Barta bounds for the 2pπ level of CH⁶⁺ at R = 0.5

An electron in ℝ³ has H = −½Δ − 6/r_A − 1/r_B in atomic units, with A and B fixed 0.5 apart. With ξ = (r_A+r_B)/0.5 and η = (r_B−r_A)/0.5, 2pπ is ρe^(iφ)f(ξ)g(η), in cylindrical ρ and φ, where f has no node and g has no node. We enclose its energy E without any integral.

Bounds are rounded outwards (lower ones down, upper ones up). Gaps come from the printed bounds.

The atomic ψ = ρe^(iφ)exp(−3r_A) has Hψ/ψ = −9/2 − 1/r_B, which has no floor. With both cusps, ρe^(iφ)exp(−3r_A − (1/2)r_B) has Hψ/ψ = −37/8 − (3/2)cos θ, where AB subtends θ at the electron, so −49/8 ≤ E ≤ −25/8.

For E = −8p², 2r_Ar_B(H−E) acts on fg as the sum of
X = −(ξ²−1)∂² − 4ξ∂ + p²(ξ²−1) − 3.5ξ and Y = −(1−η²)∂² + 4η∂ + p²(1−η²) − 2.5η.
X's lowest eigenvalue α and Y's lowest β grow with p and cancel at 2pπ, so α + β ≥ 0 at some p proves E ≥ −8p². By Barta's inequality they lie within the ranges of Xf/f and Yg/g for positive trial functions.

From below, take p = 0.853, t = (ξ−1)/(ξ+1) in [0,1), and f = (ξ+1)^(0.06) e^(−0.853ξ)h(t). Then Xf/f has the term (1.706×2.06 − 3.5)ξ ≥ 0.01436, and the rest is −0.2224 − 0.0636t − [t(1−t)²h″ + (2 − 5.292t − 0.12t²)h′]/h. Put h = exp(∫v dt) with v = 0.01. That makes the rest
−0.2424 − 0.0108t + 0.0014t² − 0.0001t³,
which runs from −0.2424 at t = 0 to −0.2518 at 1. Adding the ξ term's 0.01436, α ≥ −0.238.
Put g = exp(∫v dη) with v = 0.63 + 0.07η. Then Yg/g = 0.7276 − 2.5η − 0.7276η² − (1−η²)(0.4669 + 0.0882η + 0.0049η²) + 4η(0.63 + 0.07η)
= 0.2607 − 0.0682η + 0.0144η² + 0.0882η³ + 0.0049η⁴,
whose turning and end values are 0.2600 at η = −1, 0.2885 at −0.58, 0.2412 at 0.45 and 0.3000 at 1. So β ≥ 0.241, α + β ≥ 0.003, and E ≥ −8(0.853)² ≥ −5.821. Here and below, coefficients are shown rounded, but each step and value uses the exact ones.

From above, take p = 0.845, and f = (ξ+1)^(0.07) e^(−0.845ξ)h(t). Then Xf/f has the term (1.69×2.07 − 3.5)ξ ≤ −0.0017, and the rest is −0.2583 − 0.0749t − [t(1−t)²h″ + (2 − 5.24t − 0.14t²)h′]/h. Put h = exp(∫v dt) with v = 0.01. That makes the rest
−0.2783 − 0.0226t + 0.0016t² − 0.0001t³,
which runs from −0.2783 at t = 0 to −0.2994 at 1. Adding the ξ term's −0.0017, α ≤ −0.280.
Put g = exp(∫v dη) with v = 0.64 + 0.05η. Then Yg/g = 0.7140 − 2.5η − 0.7140η² − (1−η²)(0.4596 + 0.064η + 0.0025η²) + 4η(0.64 + 0.05η)
= 0.2544 − 0.004η − 0.0569η² + 0.064η³ + 0.0025η⁴,
whose turning and end values are 0.1400 at η = −1, 0.2545 at −0.03, 0.2457 at 0.61 and 0.2600 at 1. So β ≤ 0.260, α + β ≤ −0.02, and E ≤ −8(0.845)² ≤ −5.712.

At p = 0.853, α's floor −0.238 becomes −0.272 without the coefficient 0.01. At p = 0.853, β's floor 0.241 becomes −2.22 without the coefficient 0.63 and −0.02 without the coefficient 0.07. Without (ξ+1)^(0.06), Xf/f would fall like −0.088ξ and give no bound.

Tuning p and the polynomials in the two exponents, of the listed degrees in t and η, gives these bounds on E. It starts from a fit to the finite-difference results below. The slack is how far the floors lie under α and β at the true p.
degrees | lower | upper | gap/(−E) | slack under α, β | time
0, 0 | −11.9 | −3.1 | 153% | 0.04, 3 | 6 ms
0, 1 | −6.13 | −5.66 | 8.2% | 0.04, 0.3 | 40 ms
1, 2 | −5.782 | −5.754 | 0.49% | 4×10⁻⁵, 0.01 | 0.1 s
1, 3 | −5.7663 | −5.7636 | 0.047% | 4×10⁻⁵, 0.001 | 0.1 s
2, 4 | −5.764652 | −5.764589 | 0.0011% | <10⁻⁶, 2×10⁻⁵ | 0.1 s
3, 6 | −5.7646226 | −5.7646210 | 2.8×10⁻⁵% | <10⁻⁶, <10⁻⁶ | 0.2 s

Finite differences, uncertified, give E ≈ −5.76462 and α = −β ≈ −0.2522. At degree 2, the best Yg/g touches its floor at −1.00 (weight 0.13) and 0.42 (weight 0.87), the weights being the Lagrange multipliers of the search for the highest floor. As a distribution these have ⟨η⟩ = 0.24 and ⟨η²⟩ = 0.28, against the true 0.25 and 0.24.